Masses 1, 1, 2, 2 and 2 with charges 3, 3, 1, 2 and 3 in a 3D trap, at coupling 0.2

In the 3D continuum (ħ = 1), with no exchange symmetry imposed,
H = p₁²/2 + p₂²/2 + p₃²/4 + p₄²/4 + p₅²/4 + 3r₁²/2 + 3r₂²/2 + r₃²/2 + r₄² + 3r₅²/2 + 1.8/r₁₂ + 0.6/r₁₃ + 1.2/r₁₄ + 1.8/r₁₅ + 0.6/r₂₃ + 1.2/r₂₄ + 1.8/r₂₅ + 0.4/r₃₄ + 0.6/r₃₅ + 1.2/r₄₅.
Bound the lowest energy E.

Final and intermediate bounds are rounded outwards (lower ones down, upper ones up), with their coefficients rounded in the safe direction. Gaps come from the printed bounds.

1. No repulsion. Dropping the positive repulsion leaves independent oscillators, so E ≥ (3/2)(√3 + √3 + √2/2 + 1 + √6/2) ≥ 9.59.

2. Tangents. By convexity in r², g/r ≥ 3g/(2d) − gr²/(2d³):
d = 1.6: 1.8/r₁₂ ≥ 1.687 − 0.440r₁₂²/2
d = 1.7: 0.6/r₁₃ ≥ 0.529 − 0.123r₁₃²/2
d = 1.6: 1.2/r₁₄ ≥ 1.125 − 0.293r₁₄²/2
d = 1.5: 1.8/r₁₅ ≥ 1.8 − 0.534r₁₅²/2
d = 2: 0.6/r₂₃ ≥ 0.45 − 0.075r₂₃²/2
d = 1.6: 1.2/r₂₄ ≥ 1.125 − 0.293r₂₄²/2
d = 1.5: 1.8/r₂₅ ≥ 1.8 − 0.534r₂₅²/2
d = 2: 0.4/r₃₄ ≥ 0.3 − 0.05r₃₄²/2
d = 1.6: 0.6/r₃₅ ≥ 0.562 − 0.147r₃₅²/2
d = 1.5: 1.2/r₄₅ ≥ 1.2 − 0.356r₄₅²/2
The potential is then at least 10.578 + Σ Kᵢⱼrᵢ·rⱼ/2, with K = [1.61, 0.44, 0.123, 0.293, 0.534; 0.44, 1.658, 0.075, 0.293, 0.534; 0.123, 0.075, 0.605, 0.05, 0.147; 0.293, 0.293, 0.05, 1.008, 0.356; 0.534, 0.534, 0.147, 0.356, 1.429].

3. A sum of squares. For symmetric B and the mass matrix M, Σ ‖(∇ⱼ + (Br)ⱼ)ψ‖²/(2mⱼ) ≥ 0 says that the kinetic energy plus r·BM⁻¹Br/2 is at least (3/2)Σ Bᵢᵢ/mᵢ. B = [1.23, 0.16, 0.06, 0.13, 0.24; 0.16, 1.25, 0.03, 0.13, 0.23; 0.06, 0.03, 1.07, 0.02, 0.09; 0.13, 0.13, 0.02, 1.36, 0.2; 0.24, 0.23, 0.09, 0.2, 1.59] leaves
K − BM⁻¹B = [0.03245, 0.00625, 0.0002, −0.0007, −0.0045; 0.00625, 0.03455, 0.0002, −0.002, 0.0109; 0.0002, 0.0002, 0.0238, 0.005, 0.004; −0.0007, −0.002, 0.005, 0.0292, −0.001; −0.0045, 0.0109, 0.004, −0.001, 0.0304],
which is diagonally dominant, hence nonnegative. Dropping it, E ≥ 10.578 + (3/2)(1.23 + 1.25 + 1.07/2 + 1.36/2 + 1.59/2) ≥ 17.31.

4. A Gaussian trial state. In exp(−r·Cr/20), ⟨pᵢ²⟩ = 0.15Cᵢᵢ, and each Cartesian component has the covariance 5C⁻¹. A component of rᵢⱼ has the variance σ² = 5(C⁻¹ᵢᵢ + C⁻¹ⱼⱼ − 2C⁻¹ᵢⱼ), and ⟨1/rᵢⱼ⟩ = √(2/π)/σ. Take C = [12, 2, 1, 2, 2; 2, 12, 1, 2, 2; 1, 1, 9, 1, 1; 2, 2, 1, 12, 2; 2, 2, 1, 2, 15], whose leading minors are 12, 140, 1240, 14100, 200300, with C⁻¹ = [17820, −2210, −1300, −2210, −1700; −2210, 17820, −1300, −2210, −1700; −1300, −1300, 22800, −1300, −1000; −2210, −2210, −1300, 17820, −1700; −1700, −1700, −1000, −1700, 14100]/200300.
Kinetic energy: 0.075(12 + 12 + 9/2 + 12/2 + 15/2) = 3.15
Trap: (15/2)(3·17820 + 3·17820 + 22800 + 2·17820 + 3·14100)/200300 ≤ 7.776
Repulsion: √(80120/π)·(1.8/√40060 + 0.6/√43220 + 1.2/√40060 + 1.8/√35320 + 0.6/√43220 + 1.2/√40060 + 1.8/√35320 + 0.4/√43220 + 0.6/√38900 + 1.2/√35320) ≤ 9.145
So E ≤ 3.15 + 7.776 + 9.145 ≤ 20.08.

Result: 17.31 ≤ E ≤ 20.08. The gap is 26.4% of the trial energy's rise above step 1, 10.49.

Second case. With no exchange symmetry imposed,
H = p₁²/2 + p₂²/2 + p₃²/4 + p₄²/4 + p₅²/4 + 3r₁²/2 + 3r₂²/2 + r₃²/2 + r₄² + 3r₅²/2 + 4.5/r₁₂ + 1.5/r₁₃ + 3/r₁₄ + 4.5/r₁₅ + 1.5/r₂₃ + 3/r₂₄ + 4.5/r₂₅ + 1/r₃₄ + 1.5/r₃₅ + 3/r₄₅.

1. No repulsion. As in the last case.

2. Tangents. By convexity in r², g/r ≥ 3g/(2d) − gr²/(2d³):
d = 2: 4.5/r₁₂ ≥ 3.375 − 0.563r₁₂²/2
d = 2: 1.5/r₁₃ ≥ 1.125 − 0.188r₁₃²/2
d = 2: 3/r₁₄ ≥ 2.25 − 0.375r₁₄²/2
d = 2: 4.5/r₁₅ ≥ 3.375 − 0.563r₁₅²/2
d = 2: 1.5/r₂₃ ≥ 1.125 − 0.188r₂₃²/2
d = 2: 3/r₂₄ ≥ 2.25 − 0.375r₂₄²/2
d = 2: 4.5/r₂₅ ≥ 3.375 − 0.563r₂₅²/2
d = 2: 1/r₃₄ ≥ 0.75 − 0.125r₃₄²/2
d = 2: 1.5/r₃₅ ≥ 1.125 − 0.188r₃₅²/2
d = 2: 3/r₄₅ ≥ 2.25 − 0.375r₄₅²/2
The potential is then at least 21 + Σ Kᵢⱼrᵢ·rⱼ/2, with K = [1.311, 0.563, 0.188, 0.375, 0.563; 0.563, 1.311, 0.188, 0.375, 0.563; 0.188, 0.188, 0.311, 0.125, 0.188; 0.375, 0.375, 0.125, 0.75, 0.375; 0.563, 0.563, 0.188, 0.375, 1.311].

3. A sum of squares. B = [1.09, 0.23, 0.1, 0.18, 0.26; 0.23, 1.09, 0.1, 0.18, 0.26; 0.1, 0.1, 0.73, 0.08, 0.11; 0.18, 0.18, 0.08, 1.13, 0.21; 0.26, 0.26, 0.11, 0.21, 1.51] leaves
K − BM⁻¹B = [0.015, 0.0066, −0.002, 0.0044, −0.0009; 0.0066, 0.015, −0.002, 0.0044, −0.0009; −0.002, −0.002, 0.0153, 0.00305, 0.0044; 0.0044, 0.0044, 0.00305, 0.0215, −0.0002; −0.0009, −0.0009, 0.0044, −0.0002, 0.00765],
which is diagonally dominant, hence nonnegative. Dropping it, E ≥ 21 + (3/2)(1.09 + 1.09 + 0.73/2 + 1.13/2 + 1.51/2) ≥ 26.79.

4. A Gaussian trial state. Take C = [9, 3, 1, 2, 4; 3, 9, 1, 2, 4; 1, 1, 6, 1, 1; 2, 2, 1, 9, 3; 4, 4, 1, 3, 12], whose leading minors are 9, 72, 420, 3468, 31188, with C⁻¹ = [4336, −862, −342, −390, −1032; −862, 4336, −342, −390, −1032; −342, −342, 5400, −408, −120; −390, −390, −408, 3912, −684; −1032, −1032, −120, −684, 3468]/31188.
Kinetic energy: 0.075(9 + 9 + 6/2 + 9/2 + 12/2) ≤ 2.363
Trap: (15/2)(3·4336 + 3·4336 + 5400 + 2·3912 + 3·3468)/31188 ≤ 11.939
Repulsion: √(12475.2/π)·(4.5/√10396 + 1.5/√10420 + 3/√9028 + 4.5/√9868 + 1.5/√10420 + 3/√9028 + 4.5/√9868 + 1/√10128 + 1.5/√9108 + 3/√8748) ≤ 17.960
So E ≤ 2.363 + 11.939 + 17.960 ≤ 32.27.

Result: 26.79 ≤ E ≤ 32.27. The gap is 24.2% of the trial energy's rise above step 1, 22.68.

Third case. With no exchange symmetry imposed,
H = p₁²/2 + p₂²/2 + p₃²/4 + p₄²/4 + p₅²/4 + 3r₁²/2 + 3r₂²/2 + r₃²/2 + r₄² + 3r₅²/2 + 9/r₁₂ + 3/r₁₃ + 6/r₁₄ + 9/r₁₅ + 3/r₂₃ + 6/r₂₄ + 9/r₂₅ + 2/r₃₄ + 3/r₃₅ + 6/r₄₅.

1. No repulsion. As in the last case.

2. Tangents. By convexity in r², g/r ≥ 3g/(2d) − gr²/(2d³):
d = 2.4: 9/r₁₂ ≥ 5.625 − 0.652r₁₂²/2
d = 2.4: 3/r₁₃ ≥ 1.875 − 0.218r₁₃²/2
d = 2.4: 6/r₁₄ ≥ 3.75 − 0.435r₁₄²/2
d = 2.3: 9/r₁₅ ≥ 5.869 − 0.740r₁₅²/2
d = 2.4: 3/r₂₃ ≥ 1.875 − 0.218r₂₃²/2
d = 2.4: 6/r₂₄ ≥ 3.75 − 0.435r₂₄²/2
d = 2.3: 9/r₂₅ ≥ 5.869 − 0.740r₂₅²/2
d = 2.4: 2/r₃₄ ≥ 1.25 − 0.145r₃₄²/2
d = 2.4: 3/r₃₅ ≥ 1.875 − 0.218r₃₅²/2
d = 2.3: 6/r₄₅ ≥ 3.913 − 0.494r₄₅²/2
The potential is then at least 35.651 + Σ Kᵢⱼrᵢ·rⱼ/2, with K = [0.955, 0.652, 0.218, 0.435, 0.74; 0.652, 0.955, 0.218, 0.435, 0.74; 0.218, 0.218, 0.201, 0.145, 0.218; 0.435, 0.435, 0.145, 0.491, 0.494; 0.74, 0.74, 0.218, 0.494, 0.808].

3. A sum of squares. B = [0.83, 0.31, 0.13, 0.23, 0.45; 0.31, 0.83, 0.13, 0.23, 0.45; 0.13, 0.13, 0.5, 0.1, 0.13; 0.23, 0.23, 0.1, 0.76, 0.37; 0.45, 0.45, 0.13, 0.37, 0.77] leaves
K − BM⁻¹B = [0.03385, 0.00125, −0.00345, −0.00435, 0.00275; 0.00125, 0.03385, −0.00345, −0.00435, 0.00275; −0.00345, −0.00345, 0.02875, −0.00185, −0.00005; −0.00435, −0.00435, −0.00185, 0.02295, −0.00255; 0.00275, 0.00275, −0.00005, −0.00255, 0.02965],
which is diagonally dominant, hence nonnegative. Dropping it, E ≥ 35.651 + (3/2)(0.83 + 0.83 + 0.5/2 + 0.76/2 + 0.77/2) ≥ 39.66.

4. A Gaussian trial state. Take C = [8, 4, 1, 3, 4; 4, 8, 1, 3, 4; 1, 1, 5, 1, 2; 3, 3, 1, 7, 3; 4, 4, 2, 3, 9], whose leading minors are 8, 48, 232, 1264, 7368, with C⁻¹ = [1411, −431, −4, −272, −344; −431, 1411, −4, −272, −344; −4, −4, 1624, −88, −328; −272, −272, −88, 1384, −200; −344, −344, −328, −200, 1264]/7368.
Kinetic energy: 0.075(8 + 8 + 5/2 + 7/2 + 9/2) ≤ 1.988
Trap: (15/2)(3·1411 + 3·1411 + 1624 + 2·1384 + 3·1264)/7368 ≤ 16.949
Repulsion: √(2947.2/π)·(9/√3684 + 3/√3043 + 6/√3339 + 9/√3363 + 3/√3043 + 6/√3339 + 9/√3363 + 2/√3184 + 3/√3544 + 6/√3048) ≤ 29.699
So E ≤ 1.988 + 16.949 + 29.699 ≤ 48.64.

Result: 39.66 ≤ E ≤ 48.64. The gap is 23.0% of the trial energy's rise above step 1, 39.05.